Is the CCSD density matrix that of any state? Singlet germylene (GeH₂) with H1–Ge–H2 at 165°, (6e, 6o)

The model geometry, chosen for the singlet, is C2v, with these bond lengths in Å: each Ge–H 1.60. Angle: H1–Ge–H2 91°. From there the angle H1–Ge–H2 is set to 165°. H is the Coulomb Hamiltonian of 6 electrons in the 6 natural orbitals of a ¹A₁ CASSCF/cc-pVDZ solution, with 14 inner orbitals (7 a₁, 1 a₂, 3 b₁, 3 b₂) kept full. This finite model is defined by its integrals in double precision, and its lower bounds say nothing about the continuum.

Orbitals (C2v labels; main atomic weights):
1 (a₁): σ(Ge–H); Ge 4s 57%, H 1s 40%
2 (b₂): σ(Ge–H); H 1s 53%, Ge 4p 46%
3 (a₁): on Ge; Ge 4p 71%, Ge 4s 19%
4 (b₁): Ge 4pπ
5 (a₁): σ*(Ge–H); H 1s 51%, Ge 4s 23%
6 (b₂): σ*(Ge–H); Ge 4p 52%, H 1s 45%

The determinant Φ with occupations |222000⟩ lies at −2076.3296 hartree. E is H's lowest singlet eigenvalue, in millihartree (mEh) from there, and −E will be called the correlation energy. Which positivity conditions do the CCSD moments break, and does that take the CCSD energy below E?

Energy bounds are rounded outwards (lower ones down, upper ones up), and the Hartree–Fock, MP2, CCSD and CCSD(T) energies towards E. The bounds' gaps, and the percentages that follow, come from the printed numbers.

⟨H⟩ is linear in the one- and two-electron density matrices (the moments), so its minimum under conditions that every state obeys is a lower bound, here certified in interval arithmetic. The minimizing moments are called the optimum. With annihilators a, occupations n = a†a and their total N, ⟨B†B⟩ ≥ 0 for any linear combination B of monomials aa (D), a†a† (Q) or a†a (G). For aaa (T1) or a†aa (T2), the three-electron terms cancel in ⟨B†B + BB†⟩ ≥ 0. The moments are spin-invariant, and obey the sum rules ⟨X(N − 6)⟩ = ⟨XS_z⟩ = 0 for X = 1 or a†a.

Full CI (56 ¹A₁ functions) gives a state Ψ with the leading weights |222000⟩ 0.857, |220200⟩ 0.087, |202020⟩ 0.011, |121020⟩ 0.0089, |112011⟩ 0.0087, |211011⟩ 0.0071. Ψ proves E ≤ −66.374 and is numerically exact, so a lower bound's gap to that is its own slack. MP2, CCSD (iterated from the CISD amplitudes) and CCSD(T) are floating-point values for the same H, on the restricted Hartree–Fock solution that Φ relaxes to. Its HOMO–LUMO gap is 0.31 hartree. In mEh from Φ, it lies at −1.101, MP2 at −34.397, CCSD at −66.010 and CCSD(T) at −66.226.

The CCSD moments are symmetrized matrix elements between its left (Λ) and right states. They obey the sum rules and give its energy, but since the two states differ, squares need not be positive. Like the optima, they are uncertified. In this selection, n with no arrow counts both spins, and S is an orbital's spin.
rounded mean of | Ψ | CCSD | DQG+T1+T2 | DQG
n₁ | 1.963 | 1.963 | 1.963 | 1.953
n₂ | 1.952 | 1.953 | 1.952 | 1.950
n₃ | 1.790 | 1.797 | 1.789 | 1.771
n₄ | 0.190 | 0.183 | 0.190 | 0.203
n₅ | 0.081 | 0.080 | 0.082 | 0.095
n₆ | 0.024 | 0.023 | 0.024 | 0.028
a†₄↑a†₄↓a₃↓a₃↑ | −0.283 | −0.278 | −0.283 | −0.278
a†₅↑a†₅↓a₂↓a₂↑ | −0.110 | −0.109 | −0.110 | −0.104
a†₅↑a†₅↓a₁↓a₁↑ | −0.074 | −0.074 | −0.074 | −0.084
S₅·S₆ | −0.012 | −0.012 | −0.012 | −0.013
S₁·S₃ | −0.009 | −0.010 | −0.009 | −0.010

An eigenvalue is the least value of a condition's mean square over B with coefficients of norm 1. For the CCSD moments:
condition | eigenvalue | its operator B
D | −0.00009 | 0.89 a₆↓a₆↑ − 0.42 a₄↓a₄↑ + 0.15 a₅↓a₅↑ − 0.11 a₃↓a₃↑ + …
Q | −0.00041 | 0.65 a†₁↑a†₁↓ + 0.59 a†₂↑a†₂↓ + 0.33 a†₁↑a†₃↓ − 0.33 a†₁↓a†₃↑ + …
G | −0.00026 | 0.49 a†₁↑a₅↑ − 0.49 a†₁↓a₅↓ + 0.40 a†₂↑a₆↑ − 0.40 a†₂↓a₆↓ + 0.32 a†₃↑a₅↑ + …
T1 | −0.00004 | 0.83 a₆↑a₂↓a₂↑ + 0.27 a₅↓a₂↑a₁↑ − 0.25 a₆↓a₃↑a₁↑ + 0.20 a₆↑a₃↓a₁↑ − 0.20 a₆↑a₁↓a₁↑ + …
T2 | −0.0015 | 0.48 n₄↑a₃↑ + 0.48 n₄↓a₃↑ − 0.30 a†₃↓a₄↓a₄↑ + 0.23 n₅↓a₃↑ + 0.22 a†₁↓a₂↓a₂↑ + …

CCSD violates Q, for example on orbitals 1, 2 [σ(Ge–H)] and 5, 6 [σ*(Ge–H)]. Take B₁ = a†₅↑a†₆↓, B₂ = a†₅↓a†₆↑ and B₃ = a†₁↑a†₂↓.
rounded mean of | Ψ | CCSD
B₁†B₁ = (1−n₅↑)(1−n₆↓) = 1 − n₅↑ − n₆↓ + n₅↑n₆↓ | 0.95625 | 0.95670
B₂†B₂ = (1−n₅↓)(1−n₆↑) = 1 − n₅↓ − n₆↑ + n₅↓n₆↑ | 0.95625 | 0.95670
B₃†B₃ = (1−n₁↑)(1−n₂↓) = 1 − n₁↑ − n₂↓ + n₁↑n₂↓ | 0.00512 | 0.00489
B₁†B₂ = a₆↓a₅↑a†₅↓a†₆↑ = a†₅↓a†₆↑a₆↓a₅↑ | −0.00786 | −0.00801
B₁†B₃ = a₆↓a₅↑a†₁↑a†₂↓ = a†₁↑a†₂↓a₆↓a₅↑ | −0.05257 | −0.05270
B₂†B₃ = a₆↑a₅↓a†₁↑a†₂↓ = a†₁↑a†₂↓a₆↑a₅↓ | 0.04434 | 0.04459
For B = 4B₁ − 3B₂ + 68B₃, the last column gives ⟨B†B⟩ = 16×0.95670 + 9×0.95670 + 4624×0.00489 + 24×0.00801 − 544×0.05270 − 408×0.04459 = −0.14042, against 1.08097 in Ψ.

CCSD violates G, for example on orbitals 1 [σ(Ge–H)], 3 [on Ge] and 4 [Ge 4pπ]. Take B₁ = a†₄↓a₃↓, B₂ = a†₄↓a₁↓ and B₃ = a†₁↑a₄↑.
rounded mean of | Ψ | CCSD
B₁†B₁ = n₃↓(1−n₄↓) = n₃↓ − n₃↓n₄↓ | 0.89273 | 0.89599
B₂†B₂ = n₁↓(1−n₄↓) = n₁↓ − n₁↓n₄↓ | 0.89060 | 0.89256
B₃†B₃ = (1−n₁↑)n₄↑ = n₄↑ − n₁↑n₄↑ | 0.00397 | 0.00266
B₁†B₂ = (1 − n₄↓)a†₃↓a₁↓ | 0.01281 | 0.01349
B₁†B₃ = a†₃↓a₄↓a†₁↑a₄↑ = a†₁↑a†₃↓a₄↓a₄↑ | −0.04020 | −0.04227
B₂†B₃ = a†₁↓a₄↓a†₁↑a₄↑ = a†₁↑a†₁↓a₄↓a₄↑ | −0.02833 | −0.02760
For B = 2B₁ + B₂ + 37B₃, the last column gives ⟨B†B⟩ = 4×0.89599 + 0.89256 + 1369×0.00266 + 4×0.01349 − 148×0.04227 − 74×0.02760 = −0.12634, against 1.90167 in Ψ.

CCSD violates T1, for example on orbitals 1 [σ(Ge–H)], 3 [on Ge], 4 [Ge 4pπ] and 5, 6 [σ*(Ge–H)]. Take B₁ = a₆↓a₆↑a₄↑, B₂ = a₅↓a₅↑a₄↑, B₃ = a₄↑a₁↓a₁↑ and B₄ = a₄↑a₃↓a₃↑ (braces are anticommutators).
rounded mean of | Ψ | CCSD
{B₁†, B₁} = n₄↑n₆↑n₆↓ + (1−n₄↑)(1−n₆↑)(1−n₆↓) = 1 − n₄↑ − n₆↑ − n₆↓ + n₄↑n₆↑ + n₄↑n₆↓ + n₆↑n₆↓ | 0.886529 | 0.888147
{B₂†, B₂} = n₄↑n₅↑n₅↓ + (1−n₄↑)(1−n₅↑)(1−n₅↓) | 0.861839 | 0.860015
{B₃†, B₃} = n₁↑n₁↓n₄↑ + (1−n₁↑)(1−n₁↓)(1−n₄↑) | 0.094363 | 0.093313
{B₄†, B₄} = n₃↑n₃↓n₄↑ + (1−n₃↑)(1−n₃↓)(1−n₄↑) | 0.005007 | 0.005016
{B₁†, B₂} = [n₄↑ + (1−n₄↑)]a†₆↑a†₆↓a₅↓a₅↑ = a†₆↑a†₆↓a₅↓a₅↑ | 0.008726 | 0.009100
{B₁†, B₃} = [n₄↑ + (1−n₄↑)]a†₆↑a†₆↓a₁↓a₁↑ = a†₆↑a†₆↓a₁↓a₁↑ | −0.026073 | −0.026342
{B₁†, B₄} = [n₄↑ + (1−n₄↑)]a†₆↑a†₆↓a₃↓a₃↑ = a†₆↑a†₆↓a₃↓a₃↑ | −0.013047 | −0.013503
{B₂†, B₃} = [n₄↑ + (1−n₄↑)]a†₅↑a†₅↓a₁↓a₁↑ = a†₅↑a†₅↓a₁↓a₁↑ | −0.074307 | −0.074142
{B₂†, B₄} = [n₄↑ + (1−n₄↑)]a†₅↑a†₅↓a₃↓a₃↑ = a†₅↑a†₅↓a₃↓a₃↑ | −0.059833 | −0.059437
{B₃†, B₄} = [n₄↑ + (1−n₄↑)]a†₁↑a†₁↓a₃↓a₃↑ = a†₁↑a†₁↓a₃↓a₃↑ | 0.013036 | 0.013441
For B = B₁ + 5B₂ − 7B₃ + 80B₄, the last column gives ⟨B†B + BB†⟩ = 0.888147 + 25×0.860015 + 49×0.093313 + 6400×0.005016 + 10×0.009100 + 14×0.026342 − 160×0.013503 + 70×0.074142 − 800×0.059437 − 1120×0.013441 = −0.051013, against 0.200623 in Ψ.

The lower bounds L are:
conditions | L | gap over −E | seconds
DQ | −114.895 | 73% | 0.02
DQG | −72.571 | 9.3% | 0.04
DQG+T1 | −67.838 | 2.2% | 0.06
DQG+T1+T2 | −66.457 | 0.13% | 0.2
Each comes with an identity ⟨H⟩ − L = a sum of squares, which holds for any moments that obey the sum rules. Split by condition, the certificates found give, in mEh:
certificate | moments | D | Q | G | T1 | T2 | rounding | ⟨H⟩ − L
DQ | Ψ | 26.853 | 21.667 | – | – | – | 0.001 | 48.521
DQ | CCSD | 27.468 | 21.418 | – | – | – | −0.001 | 48.885
DQG | Ψ | 1.408 | 1.131 | 3.656 | – | – | 0.002 | 6.197
DQG | CCSD | 1.370 | 1.224 | 3.967 | – | – | 0.000 | 6.561
DQG+T1 | Ψ | 0.057 | 0.103 | 0.556 | 0.746 | – | 0.002 | 1.464
DQG+T1 | CCSD | 0.118 | 0.138 | 0.706 | 0.867 | – | −0.001 | 1.828
DQG+T1+T2 | Ψ | 0.009 | 0.005 | 0.002 | 0.003 | 0.063 | 0.001 | 0.083
DQG+T1+T2 | CCSD | 0.030 | 0.018 | 0.007 | 0.005 | 0.386 | 0.001 | 0.447

CCSD is at least 0.364 mEh above E (about 0.55% of −E), although no state has its moments. CCSD(T) is at least 0.148 mEh above E (about 0.22% of −E). MP2 is at least 31.977 mEh above E (about 48% of −E).